Octupole sum rules for the m = 0 state of planar hydrogen, and the bounds that they give

In atomic units and the continuum, H = −½∇² − 1/r in the plane, and ψ is its nodeless state with m = 0, of energy E = −2. The operator W = (x + iy)³ raises its angular momentum by 3. Let w be the weights of the normalized Wψ on the levels of H, continuum included, and ω their energies above E, in units of 2|E|. From the sums t_k = Σw/ωᵏ, bound this channel's mean excitation energy I, defined by t₋₁ ln I = Σwω ln ω; and P = Σwω/(ω² − ν²), this channel's part of the response at the real frequency ν = 1/3. Bounds are rounded outwards. Widths are taken from the printed bounds; other table entries, intermediate steps and diagnostics use unrounded values.

With s = 2r, the reduced radial function of Wψ is g = s^(7/2) e⁻ˢ, with the moments ⟨s⁻²⟩ = 2/21, ⟨s⁻¹⟩ = 2/7, ⟨s⟩ = 4, ⟨s²⟩ = 18 and ⟨s³⟩ = 90. In its channel, K = (H − E)/(2|E|) acts as K sʲg = [(j + 3)sʲ⁻¹ − ½j(j + 6)sʲ⁻²]g. Its lowest levels are ω₁ = ½(1 − (1/7)²) = 24/49 and ω₂ = ½(1 − (1/9)²) = 40/81, and the continuum starts at ½. Since Kg = 3g/s, t₋₁ = 6/7 and t₋₂ = 6/7.

Inverse powers stay polynomial (Dalgarno–Lewis). Matching from the top power down gives K⁻¹g = (7/24 + s/4)g, K⁻²g = (581/2880 + 83s/480 + s²/20)g and K⁻³g = (66367/345600 + 9481s/57600 + 137s²/2400 + s³/120)g. So t₁ = 7/24 + 1 = 31/24, t₂ = ‖K⁻¹g‖²/‖g‖² = 49/576 + 7/12 + 9/8 = 1033/576, and likewise t₃ = 181643/69120, t₄ = 33300721/8294400 and t₅ = 6311155907/995328000. All sums to t₁₈ take 25 ms in exact arithmetic. They are moments in u = 1/ω, which lies between 0 and 49/24. Gauss's rule with k free nodes matches 2k moments, and Radau's, with one more node fixed, matches 2k + 1. If a function's next derivative keeps one sign, so does the error of either.

For I, −ln u has positive even derivatives, so Gauss's rule for the weights wω is too low. Those of −u ln u are negative, so the rule for wω² is too high. One node each gives t₋₁/t₀ = 6/7 ≤ I ≤ t₋₂/t₋₁ = 1. Two nodes are the roots of 7/6 − 55u/24 + u² and of 7/8 − 49u/24 + u². They put 0.4052 at 0.7634 and 0.4519 at 1.528 in the first case, and 0.4504 at 0.6121 and 0.4067 at 1.430 in the second.
k | last sum used | lower | upper | width/I
1 | t₀ | 0.85 | 1.00 | 16%
2 | t₂ | 0.908 | 0.919 | 1.2%
3 | t₄ | 0.9137 | 0.9157 | 0.22%
4 | t₆ | 0.91474 | 0.91523 | 0.054%
5 | t₈ | 0.91498 | 0.91514 | 0.017%
6 | t₁₀ | 0.915058 | 0.915117 | 0.0064%
The closed-form spectrum gives I = 0.915104 to six digits (uncertified).

P is the integral of v/(1 − v/9) over v = u², with weights wω whose moments are t₋₁, t₁, t₃, …; these rules are its Padé approximants. The mean is t₁/t₋₁ = 217/144, and the function is convex, so P ≥ (31/24)/(1 − 217/1296) = 1674/1079 ≈ 1.551. The variance of v is 109907/138240. All derivatives are positive, so a node at the end, 1/ω₁² = 2401/576, gives an upper bound. It takes the share 0.10091 and leaves the rest at 1.2082, so P ≤ (6/7)(0.10091×7.7646 + 0.89909×1.3956) ≈ 1.748.
k | last sum used | Gauss | Radau | width/P
1 | t₃ | 1.55 | 1.75 | 12%
2 | t₇ | 1.6937 | 1.6979 | 0.25%
3 | t₁₁ | 1.696892 | 1.696987 | 0.0056%
4 | t₁₅ | 1.6969679 | 1.6969702 | 0.00014%
The closed-form spectrum gives P = 1.69697 to six digits (uncertified).